Ising model on the checkerboard lattice, with J₁, J₂, J₂′, J₃, J₅ and J₆

The infinite checkerboard lattice consists of the integer points (x, y) with x + y odd, with metric R² = x² + y². Only symmetries that also keep the grid of points with x and y both even count. Each site has a spin σ = ±1, and H = Σ J σᵢσⱼ, counting each pair once, with couplings labelled by symmetry class.

class | R² | example | pairs per site
1 | 2 | (1,0) to (0,1) | 2
2 | 4 | (−1,0) to (1,0) | 1
2′ | 4 | (0,1) to (2,1) | 1
3 | 8 | (−1,0) to (1,2) | 2
5 | 16 | (−3,0) to (1,0) | 1
6 | 18 | (3,0) to (0,3) | 2

Bound the ground-state energy per site, E₀, for (J₁, J₂, J₂′, J₃, J₅, J₆) = (−8, 1, 4, 1, −1, 1) and (10, 7, 2, 4, 2, −1).

With spatial averages C = ⟨σᵢσⱼ⟩, the energy per site is E = 2J₁C₁ + J₂C₂ + J₂′C₂′ + 2J₃C₃ + J₅C₅ + 2J₆C₆. An inequality that holds in every state of a small cluster can be averaged over all the cluster's symmetry images. That makes it a linear constraint on these moments in any configuration, periodic or not. Below, a, b, c, … are the values on a cluster's sites, in order, and brackets give the classes of their pairs. Each step adds a constraint that the last optimum violates, and minimizes E again. The steps were picked from a wider search, with the final certificate known.

For (−8, 1, 4, 1, −1, 1), E = −16C₁ + C₂ + 4C₂′ + 2C₃ − C₅ + 2C₆. Term by term, E ≥ −26 at the moments (C₁, C₂, C₂′, C₃, C₅, C₆) = (1, −1, −1, −1, 1, −1).
On the right triangle a (1,0), b (0,1), c (2,1) [ab, ac in class 1; bc in 2′], ⟨(b+c−a)²⟩ = 3 − 4C₁ + 2C₂′ ≥ 1, as the sum is odd, so L₁ = 1 − 2C₁ + C₂′ ≥ 0. It was −2 at the last optimum; now linear programming gives E ≥ −18 at (1, −1, 1, −1, 1, −1).
On the straight row a (0,−1), b (1,0), c (2,1) [ab, bc in 1; ac in 3], (a−b+c)² ≥ 1 gives L₂ = 1 − 2C₁ + C₃ ≥ 0. It was −2; now E ≥ −14 at (1, −1, 1, 1, 1, −1).
On (0,−1), (1,0), (3,2) [ab in 1; bc in 3; ac in 6], (a−b+c)² ≥ 1 gives L₃ = 1 − C₁ − C₃ + C₆ ≥ 0. It was −2; now E ≥ −34/3 at (1/3, −1, −1/3, −1/3, 1, −1).
On (−1,0), (1,0), (0,1) [ac, bc in 1; ab in 2], (a+b−c)² ≥ 1 gives L₄ = 1 − 2C₁ + C₂ ≥ 0. It was −2/3; now E ≥ −32/3 at (1/3, −1/3, −1/3, −1/3, 1, −1).
On a (1,0), b (0,1), c (0,−3), d (−3,0) [ab in 1; bc, da in 5; cd in 6], one of a = b, b = c, c ≠ d, d = a must fail. Their failure rates obey (1 − C₁)/2 + 2(1 − C₅)/2 + (1 + C₆)/2 ≥ 1, or L₅ = 2 − C₁ − 2C₅ + C₆ ≥ 0. It was −4/3; now E ≥ −10 at (1/3, −1/3, −1/3, −1/3, 1/3, −1).
On a (1,0), b (−3,0), c (0,3), d (3,0) [da in 2; ab in 5; bc, cd in 6], one of a = b, b ≠ c, c ≠ d, d ≠ a must fail. Their failure rates obey (1 − C₅)/2 + 2(1 + C₆)/2 + (1 + C₂)/2 ≥ 1, or L₆ = 2 + C₂ − C₅ + 2C₆ ≥ 0. It was −2/3; now E ≥ −68/7 at (3/7, −1/7, −1/7, −1/7, 3/7, −5/7).
On a (0,−1), b (−1,0), c (1,0), d (3,0), e (0,1), f (2,1), g (1,2), add these lines, whose means follow the arrows:
  −(ab + be + df) − 2(ac + cf + eg + fg) − 3ce → −14C₁
  2ae + bc → 3C₂
  2(cg + ef) → 4C₂′
  af + dg → 2C₃
  −bd → −C₅
  ad − ag → 0, in a further class 4, with R² = 10
Over 2⁷ states the least sum is −6, so L₇ = 6 − 14C₁ + 3C₂ + 4C₂′ + 2C₃ − C₅ ≥ 0. It was −12/7; now E ≥ −28/3 at (1/3, 1/3, −1/3, −1/3, 1/3, −1).
On a (2,−1), b (−1,0), c (1,0), d (3,0), e (0,1), f (−1,2), g (0,3), add:
  fg − ad − 2(be + ef) → −4C₁
  −2eg − 3cd → −5C₂
  2bf → 2C₂′
  −2ae → −2C₃
  −bd → −C₅
  4dg + 2af → 6C₆
  2ab + bg − 3cg → 0, in class 4
  ag − df → 0, in a further class 7, with R² = 20
Over 2⁷ states the least sum is −8, so L₈ = 8 − 4C₁ − 5C₂ + 2C₂′ − 2C₃ − C₅ + 6C₆ ≥ 0. It was −4/3; now E ≥ −9 at (1/2, 1/2, 0, 0, 1/2, −1/2).
The certificate is E + 9 = (1/2)L₁ + (3/2)L₂ + (1/2)L₃ + (3/4)L₇ + (1/4)L₈, in which no term is negative. From above, a search of periodic cells suggests σ = −1 only at (1,−2), (3,−2), (0,−1), (2,−1), (1,0), (3,0), (0,1), (0,5), with periods (4,0), (0,8) (16-site cell). Per cell 8 of 32, 4 of 16, 8 of 16, 16 of 32, 4 of 16 and 24 of 32 pairs are antiparallel, which matches the optimum, so E₀ = −9.
Relative to the ordering energy (a uniformly random configuration’s energy minus this one’s), 9, the gap went 189%, 100%, 56%, 26%, 19%, 11%, 7.9%, 3.7%, 0, and dropping one constraint reopens it to 3.7% (L₁), 25% (L₂), 3.7% (L₃), 7.9% (L₇) or 3.7% (L₈). The simpler choice of σ = −1 only where x − y ≡ 1, 3, 5 mod 12 (12-site cell) has moments (2/3, 1/3, 1/3, 1/3, −1/3, 0), so the certificate's nonzero term is L₈ = 4, and it lies (1/4)·4 = 1 above the lower bound.

For (10, 7, 2, 4, 2, −1), E = 20C₁ + 7C₂ + 2C₂′ + 8C₃ + 2C₅ − 2C₆. With L₁ to L₈, E ≥ −41 at (−1, −1, −1, −1, −1, 1).
On the sites of L₂, (a+b+c)² ≥ 1 gives L₉ = 1 + 2C₁ + C₃ ≥ 0. It was −2; now E ≥ −25 at (−1, −1, −1, 1, −1, 1).
On the sites of L₄, (a+b+c)² ≥ 1 gives L₁₀ = 1 + 2C₁ + C₂ ≥ 0. It was −2; now E ≥ −121/6 at (−1/12, −5/6, −1, −5/6, −1, 1).
On (−1,0), (3,0), (1,2) [ac, bc in 3; ab in 5], (a+b+c)² ≥ 1 gives L₁₁ = 1 + 2C₃ + C₅ ≥ 0. It was −5/3; now E ≥ −117/7 at (−1/7, −5/7, −1, −5/7, 3/7, 1).
On (−1,0), (1,0), (1,2) [ab in 2; bc in 2′; ac in 3], (a+b+c)² ≥ 1 gives L₁₂ = 1 + C₂ + C₂′ + C₃ ≥ 0. It was −10/7; now E ≥ −16 at (−1/2, 0, −1, 0, −1, 1).
On the sites of L₃, (a+b−c)² ≥ 1 gives L₁₃ = 1 + C₁ − C₃ − C₆ ≥ 0. It was −1/2; now E ≥ −15 at (−1/2, 0, −1, 0, −1, 1/2).
On the sites of L₁, (a+b+c)² ≥ 1 gives L₁₄ = 1 + 2C₁ + C₂′ ≥ 0. It was −1, but (−1/3, −1/3, −1/3, −1/3, −1/3, 1) still reaches −15.
On the centred square a (0,−1), b (2,−1), c (1,0), d (0,1), e (2,1) [ac, bc, cd, ce in 1; ad, be in 2; ab, de in 2′; ae, bd in 3], ⟨(a+b+c+d+e)²⟩ = 5 + 8C₁ + 4C₂ + 4C₂′ + 4C₃ ≥ 1, so L₁₅ = 1 + 2C₁ + C₂ + C₂′ + C₃ ≥ 0. It was −2/3; now E ≥ −41/3 at (−1/3, −1/3, 1/3, −1/3, −1/3, 1).
On a (0,−1), b (2,−1), c (−1,0), d (1,0), e (0,1), f (2,1), g (−1,2) [ac, ad, bd, ce, de, df, eg in 1; ae, bf, cd in 2; ab, cg, ef in 2′; af, be, dg in 3; ag, bc, cf, fg in 4; bg in 6], ⟨(a+b+c+d+e+f−g)²⟩ = 7 + 10C₁ + 6C₂ + 2C₂′ + 2C₃ − 2C₆ ≥ 1, so L₁₆ = 3 + 5C₁ + 3C₂ + C₂′ + C₃ − C₆ ≥ 0. It was −2/3; now E ≥ −13 at (−1/2, 0, 0, 0, −1, 1/2).
On a (0,−1), b (−1,0), c (1,0), d (3,0), e (2,1) [ab, ac, ce, de in 1; bc, cd in 2; ae in 3; ad, be in 4; bd in 5], ⟨(a+b+c+d+e)²⟩ = 5 + 8C₁ + 4C₂ + 2C₃ + 2C₅ + 4C₄ ≥ 1, so 2 + 4C₁ + 2C₂ + C₃ + C₅ + 2C₄ ≥ 0. On a (−1,0), b (1,0), c (3,0), d (0,3), e (2,3) [ab, bc in 2; de in 2′; ad, bd, be, ce in 4; ac in 5; ae, cd in 6], ⟨(a+b+c−d−e)²⟩ = 5 + 4C₂ + 2C₂′ + 2C₅ − 4C₆ − 8C₄ ≥ 1, so 2 + 2C₂ + C₂′ + C₅ − 2C₆ − 4C₄ ≥ 0. Adding these two with weights 2 and 1 cancels C₄ and leaves L₁₇ = 6 + 8C₁ + 6C₂ + C₂′ + 2C₃ + 3C₅ − 2C₆ ≥ 0. It was −2; now E ≥ −12 at (−1/4, −1/2, 1/2, −1/2, 0, 1/4).
The certificate is E + 12 = (9/2)L₉ + (1/2)L₁₀ + (1/2)L₁₁ + (1/2)L₁₅ + L₁₆ + (1/2)L₁₇. Take σ = −1 only at (1,−2), (1,0), (−2,1), (0,1), (2,1), (1,2), (1,4), (0,5), with periods (4,−4), (2,6) (16-site cell). Per cell 20 of 32, 12 of 16, 4 of 16, 24 of 32, 8 of 16 and 12 of 32 pairs are antiparallel, which matches the optimum, so E₀ = −12.
Relative to the ordering energy, 12, the gap went 242%, 108%, 68%, 39%, 33%, 25%, 25%, 14%, 8.3%, 0, and dropping one constraint reopens it to 58% (L₉), 1.4% (L₁₀), 2.8% (L₁₁), 2.8% (L₁₅), 8.3% (L₁₆) or 8.3% (L₁₇). For general couplings the multipliers are (5J₁ − 5J₂ + J₂′ − 2J₃ + 2J₅ − 5J₆)/4 on L₉, (5J₂ + 2J₃ + 17J₆ − J₁ − 5J₂′ − 2J₅)/4 on L₁₀, (3J₂ + 6J₃ + 3J₆ − 3J₁ − 3J₂′ − 2J₅)/4 on L₁₁, (J₁ − J₂ + 5J₂′ − 2J₃ + 2J₅ + 7J₆)/4 on L₁₅, (J₂ + 2J₃ − J₁ − J₂′ − 2J₅ − 3J₆)/2 on L₁₆ and (J₁ − J₂ + J₂′ − 2J₃ + 2J₅ − J₆)/4 on L₁₇. Varying J₂ alone, the proof holds for 33/5 ≤ J₂ ≤ 9. Above 9 the structure is beaten by σ = −1 only at (1,0), (0,1), (2,1), (1,2), with periods (4,0), (0,4) (8-site 2×2 cell), with moments (0, −1, 1, −1, 1, 0).

The searches whose results were kept took 1 s.